Concavity in a coupling for the Bose–Hubbard model on a square pyramid

The bonds ⟨ij⟩ are 1–2, 1–4, 1–5, 2–3, 2–5, 3–4, 3–5, 4–5. N bosons have H = −Σ t(bᵢ†bⱼ + bⱼ†bᵢ) + Σ U nᵢ(nᵢ − 1)/2. Bound the lowest eigenvalue E(U) over the whole range given, and at its midpoint the ground-state mean O of dH/dU, which is Σ nᵢ(nᵢ − 1)/2.
  (a) N = 3; t = 1; −1 ≤ U ≤ 3
  (b) N = 3; t = 2 on 1–2, 1–4, 2–3, 3–4 and 3 elsewhere; 0 ≤ U ≤ 6
  (c) N = 3; t = 3 on 1–2, 1–4, 2–3, 3–4 and 1 elsewhere; 0 ≤ U ≤ 2

Bounds are rounded outwards (lower ones down, upper ones up). Percentages come from the rounded numbers as printed.

(a) Use the symmetric wavefunction ψ of the N positions, labelled by the sites' occupations. A hop from a site with n bosons then carries a factor n. No off-diagonal element is positive, so by Perron–Frobenius some ground state is nonnegative and has every symmetry. Up to the site permutations (1 2 3 4) and (1 3), the amplitudes (with their weights) are ψ₁ on 30000 (4), ψ₂ on 21000 (24), ψ₃ on 20100 (12), ψ₄ on 20001 (12), ψ₅ on 11100 (24), ψ₆ on 11001 (24), ψ₇ on 10101 (12), ψ₈ on 10002 (12), ψ₉ on 00003 (1). The weight w counts the configurations that share an amplitude, times N!/Π nᵢ!. H is symmetric for the squared norm Σ wψ², and ⟨H⟩ = Σ wψ(Hψ)/Σ wψ². On the amplitudes, H acts as
  (Hψ)₁ = 3Uψ₁ − 6ψ₂ − 3ψ₄
  (Hψ)₂ = −ψ₁ + (−2 + U)ψ₂ − ψ₃ − ψ₄ − 2ψ₅ − 2ψ₆
  (Hψ)₃ = −2ψ₂ + Uψ₃ − ψ₄ − 4ψ₅ − 2ψ₇
  (Hψ)₄ = −ψ₁ − 2ψ₂ − ψ₃ + Uψ₄ − 4ψ₆ − 2ψ₈
  (Hψ)₅ = −2ψ₂ − 2ψ₃ − 2ψ₅ − 2ψ₆ − ψ₇
  (Hψ)₆ = −2ψ₂ − 2ψ₄ − 2ψ₅ − 2ψ₇ − 2ψ₈
  (Hψ)₇ = −2ψ₃ − 2ψ₅ − 4ψ₆ − 2ψ₈
  (Hψ)₈ = −2ψ₄ − 4ψ₆ − 2ψ₇ + (−2 + U)ψ₈ − ψ₉
  (Hψ)₉ = −12ψ₈ + 3Uψ₉

For any positive ψ, the lowest level is a weighted average of the entry-by-entry ratios Hψ/ψ, as the overlap of ψ with that nonnegative ground state shows. So the least ratio is a lower bound (Barta). Barta's bound at the two ends:
  at U = −1, ψ = (32, 24, 22, 30, 20, 26, 25, 37, 60) gives Hψ = (−330, −248, −230, −310, −209, −272, −262, −385, −624) and E ≥ −10.48
  at U = 3, ψ = (19, 33, 37, 39, 49, 55, 59, 49, 34) gives Hψ = (−144, −270, −308, −323, −407, −458, −490, −401, −282) and E ≥ −458/55 ≥ −8.33
A minimum of linear functions is concave, so in between E lies above the chord through these bounds: E ≥ −9.9425 + 0.5375U.

The trial state (7, 9, 9, 11, 10, 12, 12, 13, 13) gives
  E ≤ [−2436 − 19224 − 10044 − 14256 − 22080 − 31680 − 16128 − 20748 − 2028 + (588 + 1944 + 972 + 1452 + 2028 + 507)U]/(196 + 1944 + 972 + 1452 + 2400 + 3456 + 1728 + 2028 + 169) = (−138624 + 7491U)/14345,
so −9.405 ≤ E(1) ≤ −9.14. The midpoint's ground state is a trial state at both ends, so E(midpoint ± s) ≤ E(midpoint) ± sO. Thus (−8.33 + 9.14)/2 ≤ O ≤ (−9.14 + 10.48)/2, or 0.405 ≤ O ≤ 0.670. Numerically (uncertified) E(1) ≈ −9.145 and O ≈ 0.511, so the range is 52% of |O|.

(b) Now
  (Hψ)₁ = 3Uψ₁ − 12ψ₂ − 9ψ₄
  (Hψ)₂ = −2ψ₁ + (−4 + U)ψ₂ − 2ψ₃ − 3ψ₄ − 4ψ₅ − 6ψ₆
  (Hψ)₃ = −4ψ₂ + Uψ₃ − 3ψ₄ − 8ψ₅ − 6ψ₇
  (Hψ)₄ = −3ψ₁ − 6ψ₂ − 3ψ₃ + Uψ₄ − 8ψ₆ − 6ψ₈
  (Hψ)₅ = −4ψ₂ − 4ψ₃ − 4ψ₅ − 6ψ₆ − 3ψ₇
  (Hψ)₆ = −6ψ₂ − 4ψ₄ − 6ψ₅ − 4ψ₇ − 6ψ₈
  (Hψ)₇ = −6ψ₃ − 6ψ₅ − 8ψ₆ − 6ψ₈
  (Hψ)₈ = −6ψ₄ − 12ψ₆ − 6ψ₇ + (−4 + U)ψ₈ − 3ψ₉
  (Hψ)₉ = −36ψ₈ + 3Uψ₉

Barta's bound at the two ends:
  at U = 0, ψ = (9, 9, 9, 13, 9, 13, 13, 19, 28) gives Hψ = (−225, −225, −225, −326, −225, −326, −326, −472, −684) and E ≥ −326/13 ≥ −25.08
  at U = 6, ψ = (11, 18, 20, 24, 25, 32, 34, 35, 32) gives Hψ = (−234, −390, −428, −523, −546, −700, −736, −758, −684) and E ≥ −175/8 ≥ −21.88
The chord gives E ≥ −25.08 + 0.533U, with its left end kept and its slope rounded down.

The trial state (4, 5, 5, 7, 6, 8, 8, 10, 11) gives
  E ≤ [−1968 − 15720 − 8220 − 15204 − 19584 − 35712 − 18240 − 31080 − 3960 + (192 + 600 + 300 + 588 + 1200 + 363)U]/(64 + 600 + 300 + 588 + 864 + 1536 + 768 + 1200 + 121) = (−149688 + 3243U)/6041,
so −23.481 ≤ E(3) ≤ −23.16. The ends then give (−21.88 + 23.16)/3 ≤ O ≤ (−23.16 + 25.08)/3, or 0.426 ≤ O ≤ 0.640. Numerically E(3) ≈ −23.176 and O ≈ 0.532, so the range is 40% of |O|.

(c) Now
  (Hψ)₁ = 3Uψ₁ − 18ψ₂ − 3ψ₄
  (Hψ)₂ = −3ψ₁ + (−6 + U)ψ₂ − 3ψ₃ − ψ₄ − 6ψ₅ − 2ψ₆
  (Hψ)₃ = −6ψ₂ + Uψ₃ − ψ₄ − 12ψ₅ − 2ψ₇
  (Hψ)₄ = −ψ₁ − 2ψ₂ − ψ₃ + Uψ₄ − 12ψ₆ − 2ψ₈
  (Hψ)₅ = −6ψ₂ − 6ψ₃ − 6ψ₅ − 2ψ₆ − ψ₇
  (Hψ)₆ = −2ψ₂ − 6ψ₄ − 2ψ₅ − 6ψ₇ − 2ψ₈
  (Hψ)₇ = −2ψ₃ − 2ψ₅ − 12ψ₆ − 2ψ₈
  (Hψ)₈ = −2ψ₄ − 4ψ₆ − 2ψ₇ + (−6 + U)ψ₈ − ψ₉
  (Hψ)₉ = −12ψ₈ + 3Uψ₉

Barta's bound at the two ends:
  at U = 0, ψ = (51, 51, 51, 31, 51, 31, 31, 19, 12) gives Hψ = (−1011, −1011, −1011, −614, −1011, −614, −614, −374, −228) and E ≥ −337/17 ≥ −19.83
  at U = 2, ψ = (39, 47, 50, 31, 54, 34, 35, 19, 10) gives Hψ = (−705, −878, −931, −567, −1009, −636, −654, −354, −168) and E ≥ −318/17 ≥ −18.71
The chord gives E ≥ −19.83 + 0.56U.

The trial state (12, 14, 14, 9, 15, 9, 9, 5, 3) gives
  E ≤ [−13392 − 93744 − 48888 − 18576 − 102600 − 38016 − 19008 − 6300 − 180 + (1728 + 4704 + 2352 + 972 + 300 + 27)U]/(576 + 4704 + 2352 + 972 + 5400 + 1944 + 972 + 300 + 9) = (−340704 + 10083U)/17229,
so −19.270 ≤ E(1) ≤ −19.18. The ends then give (−18.71 + 19.18) ≤ O ≤ (−19.18 + 19.83), or 0.470 ≤ O ≤ 0.650. Numerically E(1) ≈ −19.199 and O ≈ 0.587, so the range is 31% of |O|.